Contact forces on a line: energy bounds for AAABBB with masses 6 : 1

Particles on a continuous line, at zero total momentum, have H = Σpᵢ²/2mᵢ − Σgᵢⱼ δ(xᵢ − xⱼ), with ħ = 1, masses m_A = 6 and m_B = 1, and couplings g_AA = 1, g_AB = 2 and g_BB = 2. Like particles are bosons. Bound the bottom E of the spectrum of AAABBB, and test its stability.

Bounds given as decimals are rounded outwards (lower ones down, upper ones up), and decimal values of ε down. Percentages come from the printed numbers.

Pairs. If the kinetic energy is shared out as Σaᵢⱼpᵢⱼ², with pᵢⱼ conjugate to xᵢ − xⱼ, each attractive pair contributes at least −g²/4a. With μ the reduced mass, the naive a = 1/(10μ) drops the pairs' overall motion, and Hall and Post's a = (mᵢ + mⱼ)/(2μΣm) does not. Their optimized version also mixes spectators' momenta into each pᵢⱼ (particles are numbered alphabetically). Percentages are gaps to the best upper bound, relative to its size.
The attractive pairs AA, AB and BB get a = (1/30, 7/60, 1/5) and E ≥ 3 × (−15/2) + 9 × (−60/7) + 3 × (−5) = −1605/14 (105%), or a = (2/21, 7/36, 2/21) and E ≥ 3 × (−21/8) + 9 × (−36/7) + 3 × (−21/2) = −4797/56 (53%). With p₁₂ = (p₁ − p₂)/2, p₁₄ = (p₁ − p₄)/2 + (1/4)(p₂ + p₃ + p₅ + p₆) and p₄₅ = (p₄ − p₅)/2, the shares can be a = (0.062500, 0.19444, 0.22916), rounded down, and E ≥ −71.38 (28%).

Orderings. Cut space into the orderings of the particles, and split each contact's g into shares y and y′ for the two orderings that meet there. In one ordering, give the particles numbers u that step up by y from left to right. Completing the squares |∂ᵢΨ + 2mᵢuᵢΨ|², with Σmu shifted to 0, absorbs those shares and leaves the energy ε = −2[Σmu² − (Σmu)²/Σm], so E ≥ min ε. One choice is y = g/2. Another is Barta's, 2mᵢuᵢ = −∂ᵢ ln ψ for ψ = exp(−Σκᵢⱼ|xᵢ − xⱼ|) with κ = μg, and then ε is ψ's local energy. Mirror images are counted together.
Here κ = 3 (AA), 12/7 (AB) and 1 (BB).
ordering | ε for y = g/2 | 2mu from ψ | its ε
AAABBB | −295/7 | −78/7, −36/7, 6/7, 22/7, 36/7, 50/7 | −394/7
AABABB | −1585/21 | −78/7, −36/7, −2/7, 30/7, 36/7, 50/7 | −370/7
AABBAB | −2245/21 | −78/7, −36/7, −2/7, 12/7, 54/7, 50/7 | −2182/49
AABBBA | −1075/7 | −78/7, −36/7, −2/7, 12/7, 26/7, 78/7 | −1534/49
ABAABB | −466/7 | −78/7, −26/7, −12/7, 30/7, 36/7, 50/7 | −2830/49
ABABAB | −820/7 | −78/7, −26/7, −12/7, 12/7, 54/7, 50/7 | −346/7
ABABBA | −3400/21 | −78/7, −26/7, −12/7, 12/7, 26/7, 78/7 | −1774/49
ABBAAB | −697/7 | −78/7, −26/7, −12/7, 12/7, 54/7, 50/7 | −346/7
BAAABB | −565/21 | −50/7, −54/7, −12/7, 30/7, 36/7, 50/7 | −3478/49
BAABAB | −1321/21 | −50/7, −54/7, −12/7, 12/7, 54/7, 50/7 | −3070/49
Halving is limited by ABABBA, where u = (0, 1, 2, 3, 4, 5) and E ≥ −2[200 − 50²/21] = −3400/21 (189%). Barta's choice is limited by BAAABB, and gives E ≥ −3478/49 (27%).

Best shares. Maximizing min ε, with y + y′ ≥ g at each contact, is a convex problem, whose solution is rounded here. The last column compares its multipliers with the orderings' probabilities in the best one-term trial state, each rounded so that they add up to 1.
ordering | y | ε | probability
AAABBB | 0.5, 0.5, 1.51, 1, 1 | −56.60 | 0.117 / 0.115
AABABB | 0.5, 0.58, 0.49, 1.95, 1 | −56.37 | 0.097 / 0.096
AABBAB | 0.5, 0.57, 1, 0.05, 2.4 | −56.60 | 0.062 / 0.072
AABBBA | 0.5, 0.55, 1, 1, −0.4 | −56.73 | 0.024 / 0.036
ABAABB | −0.34, 1.42, 0.5, 1.95, 1 | −56.75 | 0.110 / 0.107
ABABAB | −0.37, 1.43, 1.02, 0.05, 2.39 | −56.42 | 0.072 / 0.081
ABABBA | −0.39, 1.45, 1, 1, −0.39 | −56.56 | 0.029 / 0.041
ABBAAB | −0.37, 1, 0.98, 0.5, 2.39 | −56.26 | 0.070 / 0.081
BAAABB | 2.34, 0.5, 0.5, 1.93, 1 | −56.61 | 0.250 / 0.212
BAABAB | 2.37, 0.5, 1, 0.07, 2.37 | −56.51 | 0.169 / 0.159
So E ≥ −56.75, and with six decimals in y, E ≥ −56.55 (1.1%, 0.1 s).

Upper bounds. The state exp(−Σ c × gap between neighbours) is continuous if each rate c depends only on the two groups that the gap separates, and an ordering then has weight Π1/c, as does its mirror image.
Barta's ψ has c = 78/7 (A|AABBB), 50/7 (B|AAABB), 114/7 (AA|ABBB), 104/7 (AB|AABB), 86/7 (BB|AAAB), 108/7 (AAA|BBB) and 116/7 (AAB|ABB), and the weighted mean of its ε gives E ≤ −54.81. Rates (13, 6.6, 18, 16, 12, 15, 18) give −55.68, and a sum of six such terms gives −55.95 (4.7 s).

Result. The same method bounds the fragments, whose energies are the break-up thresholds. For the whole cluster, −56.55 ≤ E ≤ −55.95. The thresholds obey E(AAABB) ≥ −33.55, E(AABBB) ≥ −30.72, E(AABB) + E(AB) ≥ −18.04 and E(AAAB) + E(BB) ≥ −18.04, and the rest are no lower than the last, so AAABBB is stable by at least 22.